Bounds on the magnetization curve of the spin-1 Heisenberg antiferromagnet on the staggered dimer cubic lattice, J = (2/3, 3/4, 1)

Spins 1 sit on the infinite staggered dimer cubic lattice. Its 3D cell has two sites (A1, A2), and A2(−1,1,1) is A2 shifted by (−1,1,1) cells. Each cell's six bonds form three symmetry classes:
class 1, J₁ = 2/3: A1–A2 (making dimers)
class 2, J₂ = 3/4: A1–A2(−1,1,1) (making dimers)
class 3, J₃ = 1: A1–A2(−1,0,0), A1–A2(0,0,1), A1–A2(−1,1,0), A1–A2(0,1,1) (making sheets)
H = Σ J Sᵢ·Sⱼ − h Σ Sᶻᵢ counts each bond once, with ħ = 1. Bound the ground-state energy per site e at every h ≥ 0, and the field h* at which all spins become polarized.

Decimal bounds and ranges are rounded outwards (lower ends down, upper ends up). Gaps and the trial energy's size come from the rounded bounds.

Let c₁, c₂, c₃ be the mean of ⟨S·S⟩ over each class, and m that of ⟨Sᶻ⟩. Then e = (1/3)c₁ + (3/8)c₂ + 2c₃ − hm. A piece with total spin T has Tᶻ ≤ T, so any rising line under its levels, plotted against T, is an operator inequality in Tᶻ. Averaged over the piece's symmetry copies, it holds for these means in any state. S₁, S₂, … are a piece's spins as listed, and a sum of spins shares its letter with its quantum number.

The bond A1–A2 has levels −2, −1, 1 at T = 0, 1, 2, so c₁ ≥ max[−2, 2m − 2, 4m − 3].
The bond A1–A2(−1,1,1) likewise gives c₂ ≥ max[−2, 2m − 2, 4m − 3].
The bond A1–A2(−1,0,0) likewise gives c₃ ≥ max[−2, 2m − 2, 4m − 3].
(a) On the square {A1, A1(0,1,0), A2(−1,1,0), A2(0,1,1)} (opposite corners first), K = S₁+S₂, L = S₃+S₄ and T = K+L give K·L = (1/2)T(T+1) − (1/2)L(L+1) − (1/2)K(K+1). Its lowest level for each T is −6, −5, −3, 0, 4 at T = 0, 1, 2, 3, 4, and Tᶻ averages to 4m. So
  4c₃ ≥ max[−6, 4m − 6, 8m − 7, 12m − 9, 16m − 12].
(b) On the six-arm star {A1, A2, A2(−1,0,0), A2(0,0,1), A2(−1,1,0), A2(0,1,1), A2(−1,1,1)}, K = S₂+…+S₇ and T = S₁+K give S₁·K = (1/2)T(T+1) − (1/2)K(K+1) − 1. Its lowest level for each T is −2, −3, −4, −5, −6, −7, −1, 6 at T = 0, 1, 2, 3, 4, 5, 6, 7, and Tᶻ averages to 7m. So
  c₁ + c₂ + 4c₃ ≥ max[−7, 42m − 37, 49m − 43].
(c) The square {A1, A1(1,0,0), A2, A2(0,1,1)} (opposite corners first) has the levels of (a), and Tᶻ averages to 4m. So
  c₁ + c₂ + 2c₃ ≥ max[−6, 4m − 6, 8m − 7, 12m − 9, 16m − 12].

Minimizing e under these, with c₁ ≤ 1, c₂ ≤ 1, c₃ ≤ 1 and |m| ≤ 1, gives a broken line:
h | optimal c₁, c₂, c₃ | optimal m | e ≥
0 to 3/4 | 1, −2, −3/2 | 0 | −41/12
3/4 to 17/12 | −1/2, −3/2, −5/4 | 1/4 | −155/48 − (1/4)h
17/12 to 65/12 | −11/12, −17/12, −7/6 | 7/24 | −913/288 − (7/24)h
65/12 to 49/6 | −1/2, −1, −3/4 | 1/2 | −49/24 − (1/2)h
49/6 to 65/6 | 0, 0, 0 | 3/4 | −(3/4)h
above 65/6 | 1, 1, 1 | 1 | 65/24 − h
As e is concave in h, and its slope is at least −1, only the corners need proof, each by a positive combination of the inequalities. For example:
  h = 0: e = (1/24)c₂ + (2/3)c₃ + (1/3)(c₁ + c₂ + 4c₃) ≥ −1/12 − 1 − 7/3 = −41/12
  h = 65/12: e = (1/24)(c₂ − 2m) + (4/3)(c₃ − 2m) + (1/3)(c₁ + c₂ + 2c₃ − 8m) ≥ −1/12 − 7/3 − 7/3 = −19/4
  h = 65/6: e = (1/3)(c₁ − 4m) + (3/8)(c₂ − 4m) + 2(c₃ − 4m) ≥ −1 − 9/8 − 6 = −65/8

Trial states give upper bounds. In the cone state the spins have azimuth 0° at A1, 180° at A2 in every cell, and one polar angle θ. So e ≤ −(65/24) sin²θ + (65/24) cos²θ − h cos θ, which is least at cos θ = (6/65)h, up to 1.
State 1 has A1 down and the rest up: c₁ = −1, c₂ = −1, c₃ = −1 and m = 0, so e ≤ −65/24.
State 2 has all spins up: c₁ = 1, c₂ = 1, c₃ = 1 and m = 1, so e ≤ 65/24 − h.

The pieces are added one at a time below. Gaps are relative to 2.708, the size of the trial energy at h = 0. The last column is what the inequalities allow once e is at most the trial energy, before that is rounded.
h | e ≥ from bonds | with (a) | with (b) | with (c) | e ≤ | gap | m over its saturated value
0 | −5.417 | −4.417 | −3.417 | −3.417 | −2.708 (state 1) | 26% | ≤ 0.38
2 | −5.417 | −4.417 | −3.778 | −3.754 | −2.892 (cone) | 32% | ≤ 0.53
4 | −5.417 | −4.563 | −4.445 | −4.337 | −3.446 (cone) | 33% | ≤ 0.65
6 | −5.709 | −5.209 | −5.209 | −5.042 | −4.369 (cone) | 25% | 0.18 to 0.78
8 | −6.709 | −6.209 | −6.209 | −6.042 | −5.662 (cone) | 14% | 0.35 to 0.87
10 | −7.709 | −7.500 | −7.500 | −7.500 | −7.323 (cone) | 6.5% | 0.65 to 0.97

Above h = 65/6 the lower bound equals the polarized state's energy, so h* ≤ 65/6 < 10.834. The cone is lower than that state up to h = 65/6. So h* = 65/6 exactly.